A Delsarte–Yudin test of the roots of D₆ as a ground state of 1/r on S⁵

N = 60 classical particles lie on the unit sphere in ℝ⁶, and r is the chord between two. The energy E sums 1/r over all 1770 pairs, and E₀ is its minimum. The candidate is the vectors in ℝ⁶ with 2 entries ±1 and any others 0, normalized.

Bounds are rounded outwards (lower ones down, upper ones up). Unlike other decimals, differences from a bound (also as percentages) use its printed value.

A vector that shares j nonzero positions with a given one, i of them with the opposite sign, can be chosen in C(2, j) C(j, i) C(4, 2 − j) 2^(2 − j) ways, and the inner product is (j − 2i)/2.

With t = x·y = 1 − r²/2, a pair has f(t) = 1/(2 − 2t)^(1/2). The zonal polynomials of S⁵ are P₁ = t, P₂ = (6t² − 1)/5, P₃ = (8t³ − 3t)/5, P₄ = (80t⁴ − 48t² + 3)/35, P₅ = (24t⁵ − 20t³ + 3t)/7, P₆ = (112t⁶ − 120t⁴ + 30t² − 1)/21, … Decimals are calculated from unrounded values, and then rounded.
t | partners n | f | P₂ | P₃ | P₄ | P₅
−1 | 1 | 0.5 | 1 | −1 | 1 | −1
−1/2 | 16 | 0.5773503 | 1/10 | 1/10 | −4/35 | 1/28
0 | 26 | 0.7071068 | −1/5 | 0 | 3/35 | 0
1/2 | 16 | 1 | 1/10 | −1/10 | −4/35 | −1/28
So E/N = ½ Σ n f = 22.06119. The candidate's structure factors S_k = 1 + Σ n P_k are S₁ = 0, S₂ = 0, S₃ = 0, S₄ = 4/7, S₅ = 0, S₆ = 40/21, so it's a 3-design. Any configuration's S_k are sums of squares, and for h = Σ c_k P_k,
2E/N = 60c₀ − h(1) + Σ n (f − h) + Σ_(k≥1) c_k S_k.
A bound needs h ≤ f and c₁, c₂, … ≥ 0.

Interpolating f at its own −1, −1/2, −1/2, 0, 0, 1/2, 1/2 gives Newton coefficients 0.5, 0.1547005, 0.0754991, 0.05862677, 0.04928296, 0.07946178, 0.1357329, and h = 0.769358 + 0.4837349 P₁ + 0.3778657 P₂ + 0.2759402 P₃ + 0.1695609 P₄ + 0.08255948 P₅ + 0.02544991 P₆. It proves E₀/N ≥ 21.9885, and misses the candidate by (c₄S₄ + c₆S₆)/2 ≈ 0.0727.

In an ideal 5-design, the 59 partners would have Σt = −1, Σt² = 9, Σt³ = −1, Σt⁴ = 11/4, Σt⁵ = −1. Gauss quadrature puts them at the roots of 88t³ + 40t² − 23t − 5, that is at −0.71, −0.1827, 0.4381, with weights 7.49, 29.4, 22.11. Let h touch f nearby. The divided differences of f at −3/4, −3/4, −1/5, −1/5, 2/5, 2/5 are
order 0: 0.5345225, 0.5345225, 0.6454972, 0.6454972, 0.9128709, 0.9128709
order 1: 0.1527207, 0.2017723, 0.2689572, 0.4456228, 0.7607258
order 2: 0.08918463, 0.1221544, 0.2944428, 0.5251716
order 3: 0.05994504, 0.149816, 0.384548
order 4: 0.07814864, 0.2041148
order 5: 0.1095358
Newton's products expand as
t + 3/4 = 3/4 + P₁
(t + 3/4)² = 35/48 + (3/2) P₁ + (5/6) P₂
(t + 3/4)²(t + 1/5) = 19/48 + (99/80) P₁ + (17/12) P₂ + (5/8) P₃
(t + 3/4)²(t + 1/5)² = 137/480 + (399/400) P₁ + (721/480) P₂ + (19/16) P₃ + (7/16) P₄
(t + 3/4)²(t + 1/5)²(t − 2/5) = 5/96 + (4191/16000) P₁ + (44/75) P₂ + (1531/1920) P₃ + (21/32) P₄ + (7/24) P₅
So h = 0.7658316 + 0.4673244 P₁ + 0.3408894 P₂ + 0.2176105 P₃ + 0.1060729 P₄ + 0.03194793 P₅. The slack f − h = (t + 3/4)²(t + 1/5)²(t − 2/5)² f⁽⁶⁾(ξ)/720 is nonnegative, like every derivative of f. Hence E₀/N ≥ (60c₀ − h(1))/2 ≈ (60 × 0.7658316 − 1.929677)/2, and
22.0101 ≤ E₀/N ≤ 22.0612.

These bounds differ by 0.0511, which is 6.1% of the 0.833 saved over random positions. Of the slack, 4.0% comes from t = −1, 4.9% from t = −1/2, 9.2% from t = 0, 22.6% from t = 1/2 and 59.3% from S₄. The candidate is not a ground state: numerical descent reaches a verified E/N ≤ 22.0230, which is below the candidate's E/N by 0.0382, or 75% of the gap. So 22.0101 ≤ E₀/N ≤ 22.0230.

Lower degrees give 20.6 (degree 1, contacts at −0.017), 21.41 (degree 2, contacts at −1, 0.138), 21.89 (degree 3, contacts at −0.439, 0.344) and 21.983 (degree 4, contacts at −1, −0.31, 0.404).